Counting the bound states of a Hulthén potential with exponential terms

(a) A particle in three dimensions has H = −∇² + V with V = −2/(e^r − 1) − 2e^(−r) + 2e^(−2r) (ħ²/2m = 1). How many levels E₀ < E₁ < … lie below the continuum among s states? Also enclose the highest of them.
(b) As in (a), with V = −2/(e^r − 1) − 2e^(−r) + 6e^(−2r).

Bounds are rounded outwards (lower ones down, upper ones up). Gaps and percentages come from the rounded numbers as printed.

(a) All levels below are those among s states. On u = rψ, with u(0) = 0, H acts as −u″ + Vu. Put z = 1 − e^(−r) ∈ (0, 1), so that z′ = 1 − z and V = −2/z + 2 − 2z + 2z². The continuum starts at 0, which is also the min–max value of any level that doesn't exist.

The Hulthén potential V₀ = −4/z has levels eₙ = −(4 + (n + 1)²)²/(2n + 2)² while (n + 1)² < 4, and a continuum from −4. Since
  z(V − V₀ − 4) = 2 − 2z − 2z² + 2z³ = (1 − z)²(2 + 2z) ≥ 0
min–max gives E₁ ≥ −4 + 4 = 0. So there is at most one level among s states.

The state u = z e^(−ar) has ⟨zⁿ⁺¹⟩/⟨zⁿ⟩ = (n + 3)/(2a + n + 3), and kinetic energy a(a + 1). So ⟨H⟩ = a(a + 1) − 2(a + 1) + 2 − 6/(2a + 3) + 12/((a + 2)(2a + 3)), which has a minimum near a = 0.626, and a = 2/3 gives E₀ ≤ 10/9 − 10/3 + 2 − 18/13 + 27/26 = −133/234 < −0.568. That is below 0, so the count among s states is exactly one.

For real W(r), integrating ‖u′ + Wu‖² by parts gives H = A†A + U, with A = d/dr + W and U = V + W′ − W² (it is enough to treat u that vanish near r = 0). As A†A ≥ 0, E₀ ≥ inf U, and a number lies under U if the difference can be written with no negative term. With W = a/z + b, U = −(a² + a)/z² + (−2ab + a − 2)/z + 2 − b² − 2z + 2z², and inf U is largest near a = −1.00 and b = 1.60. For W = 5/3 − 1/z,
  W′ = 1/z² − 1/z and W² = 1/z² − 10/(3z) + 25/9
  U = 1/(3z) − 7/9 − 2z + 2z²
  z(U + 11/15) = 1/3 − 2z/45 − 2z² + 2z³ = (z − 2/3)²(3/5 + 2z) + (1/15)(1 − z)² ≥ 0
so E₀ ≥ −11/15 > −0.734.

So −0.734 ≤ E₀ ≤ −0.568, a gap of 29% of its binding energy. Numerically (uncertified) E₀ ≈ −0.5759. On the same scale the lower bound misses it by 27%, and the upper by 1.4%.

(b) Put z = 1 − e^(−r) ∈ (0, 1), so that z′ = 1 − z and V = −2/z + 6 − 10z + 6z².

The Hulthén potential V₀ = −4/z has levels eₙ = −(4 + (n + 1)²)²/(2n + 2)² while (n + 1)² < 4, and a continuum from −4. Since
  z(V − V₀ − 4) = 2 + 2z − 10z² + 6z³ = (1 − z)²(2 + 6z) ≥ 0
min–max gives E₁ ≥ −4 + 4 = 0. So there is at most one level among s states.

Take u = (1 + z/2)φ with φ = z e^(−3r/8), so that u′/φ = 1/z − 3/8 − 19z/16. Averaging over the normalized φ², ⟨zⁿ⁺¹⟩/⟨zⁿ⟩ = 4(n + 3)/(4n + 15), so ⟨1/z²⟩ = 77/32, ⟨1/z⟩ = 11/8, ⟨z⟩ = 4/5, ⟨z²⟩ = 64/95, ⟨z³⟩ = 256/437 and ⟨z⁴⟩ = 2048/3933. Then
  norm = ⟨1 + z + z²/4⟩ = 1 + 4/5 + 16/95 = 187/95
  kinetic = ⟨1/z² − 3/(4z) − 143/64 + 57z/64 + 361z²/256⟩ = 77/32 − 33/32 − 143/64 + 57/80 + 19/20 = 257/320
  potential = ⟨−2/z + 4 − 9z/2 − 5z²/2 + 7z³/2 + 3z⁴/2⟩ = −11/4 + 4 − 18/5 − 32/19 + 896/437 + 1024/1311 = −31537/26220
and E₀ ≤ (257/320 − 31537/26220)/(187/95) < −0.203. That is below 0, so the count among s states is exactly one.

With W = a/z + bz, U = −(a² + a)/z² + (a − 2)/z − 2ab + b + 6 − (b + 10)z + (6 − b²)z², and inf U is largest near a = −0.528 and b = 1.10. For W = 13z/12 − 1/(2z),
  W′ = 1/(2z²) − 1/(2z) + 13/12 − 13z/12 and W² = 1/(4z²) − 13/12 + 169z²/144
  U = 1/(4z²) − 5/(2z) + 49/6 − 133z/12 + 695z²/144
  z²(U + 3/8) = 1/4 − 5z/2 + 205z²/24 − 133z³/12 + 695z⁴/144 = (z − 1/4)²[(695/144)(z − 2497/2780)² + 8953/800640] + (73/12288 − 13z/2304) ≥ 0
so E₀ ≥ −3/8 = −0.375.

So −0.375 ≤ E₀ ≤ −0.203, a gap of 84% of its binding energy. Numerically (uncertified) E₀ ≈ −0.2058. On the same scale the lower bound misses it by 82%, and the upper by 1.4%.